Quantum bond vibrations in stilbene, C₁₄H₁₂

In a Su–Schrieffer–Heeger model without Coulomb terms, 14 π electrons in all, each of spin ½, move on 14 carbon atoms, bonded along 1–2–3–4–5–6–7–8–9–10–11–12–13–14–9, 1–6. The one-electron matrix h has −t on each of the 15 bonds, and each t is the coordinate of its own untruncated oscillator, with the potential (t − 1)²/κ and the quantum ω. In units of an unstrained bond's hopping, κ = 1 and ω = 0.2. Enclose the ground energy E, counted from the free oscillators' zero-point energy.

Bounds are rounded outwards (lower ones down, upper ones up), and both terms of a bond's energy are rounded so as to lower it. The tables' gaps come from the printed numbers.

At t = 1, det(x + h) = (x − 1)²(x + 1)²(x⁵ − x⁴ − 6x³ + 5x² + 7x − 4)(x⁵ + x⁴ − 6x³ − 5x² + 7x + 4). The occupied Hückel levels are −2.211, −2.064, −1.505, −1.155, −1.000, −1.000, −0.504, which give −18.878. A Lewis structure that doubles 1–6, 2–3, 4–5, 7–8, 9–14, 10–11, 12–13, at t = 2, gives E ≤ −7·3 = −21.

At any geometry the electrons' energy is at least −tr|X|, with X = h − μ, and tr|X| ≤ tr(A + XA⁻¹X)/2 for every matrix A > 0. That is quadratic in the t's, so H lies above a set of softened harmonic oscillators. For μ = 0 and a diagonal A, each atom adds −A/2. A bond gains −ct², with c the mean of 1/A on its two atoms, and its ground energy is −c/(1 − κc) + (ω/2)(√(1 − κc) − 1).
A = 2.5, as in McClelland's bound, gives E ≥ −14·1.25 − 15(0.6667 + 0.0226) = −27.8395. Better, take A = 2.4 on the twelve atoms with two bonds and 2.8 on the two atoms with three bonds:
nine bonds of type 2–2: c = 5/12, 1 − κc = 7/12, energy −0.7143 − 0.0237
six bonds of type 2–3: c = 65/168, 1 − κc = 103/168, energy −0.6311 − 0.0217
So E ≥ −(12·2.4 + 2·2.8)/2 − 9·0.738 − 6·0.6528 = −27.7588.

From above, relaxing the bonds to t = 1 + κp, with p the bond order, moves the levels to −3.55, −3.37, −2.47, −1.80, −1.68, −1.68, −1.03, at an elastic cost of 6.161. From the unrounded levels, that determinant gives E ≤ −24.996, and mixing in states with one phonon and one electron–hole pair gives E ≤ −25.102 (40 ms). The unrounded levels' HOMO–LUMO gap goes from 1.009 to 2.065. The tables give upper minus lower bound relative to the upper bound's gain over Hückel, here 6.224. The choice A = |X|, with μ at the Fermi level, makes the inequality exact at one geometry. At the relaxed one its diagonal is 2.16, 2.23, 2.19, 2.23, 2.16, 2.49, 2.13, 2.13, 2.49, 2.16, 2.23, 2.19, 2.23, 2.16. The first two rows are worked above, and each later bound is a separate certificate with a full matrix A.
A | E ≥ | gap
a number | −27.8395 | 44%
by number of bonds | −27.7588 | 43%
|X| with every t ≈ 1.63 | −25.881 | 13%
|X| at the relaxed geometry | −25.469 | 5.9%
optimized (8 ms) | −25.462 | 5.8%

At the relaxed geometry the comparison potential touches the true one and is convex, so for classical nuclei that geometry is the global minimum (to 10⁻⁶ in energy). The optimized A leaves frequencies of 0.57, 0.62, 0.62, 0.63, 0.65, 0.67, 0.68, 0.68, 0.70, 0.74, 0.74, 0.76, 0.76, 0.78, 0.79 times ω. Against the determinant it loses 0.466, 1.4% of that in the potential's minimum and 98.6% in zero-point energy, while the phonon admixture gains 0.106. Uncertified:
bonds | Hückel p | relaxed t | mean t in the lower bound
1–2, 4–5, 10–11, 13–14 | 0.68 | 1.68 | 1.67
1–6, 5–6, 9–10, 9–14 | 0.60 | 1.63 | 1.61
2–3, 3–4, 11–12, 12–13 | 0.66 | 1.66 | 1.65
6–7, 8–9 | 0.43 | 1.34 | 1.36
7–8 | 0.82 | 1.89 | 1.85

one change | range of relaxed t | E ≥, relaxed A | E ≥, optimized A | E ≤ | gap
ω = 0.03 | as above | −25.068 | −25.068 | −25.013 | 0.90%
ω = 0.3 | as above | −25.705 | −25.690 | −25.149 | 8.6%
ω = 0.5 | as above | −26.178 | −26.137 | −25.235 | 14%
ω = 1 | as above | −27.358 | −27.206 | −25.411 | 27%
κ = 0.1 | 1.04 to 1.08 | −19.551 | −19.551 | −19.502 | 7.9%
κ = 0.2 | 1.08 to 1.17 | −20.220 | −20.219 | −20.125 | 7.5%
κ = 0.3 | 1.12 to 1.25 | −20.884 | −20.883 | −20.747 | 7.3%
κ = 1.2 | 1.39 to 2.08 | −26.766 | −26.758 | −26.347 | 5.5%
κ = 1.5 | 1.45 to 2.37 | −28.707 | −28.697 | −28.218 | 5.1%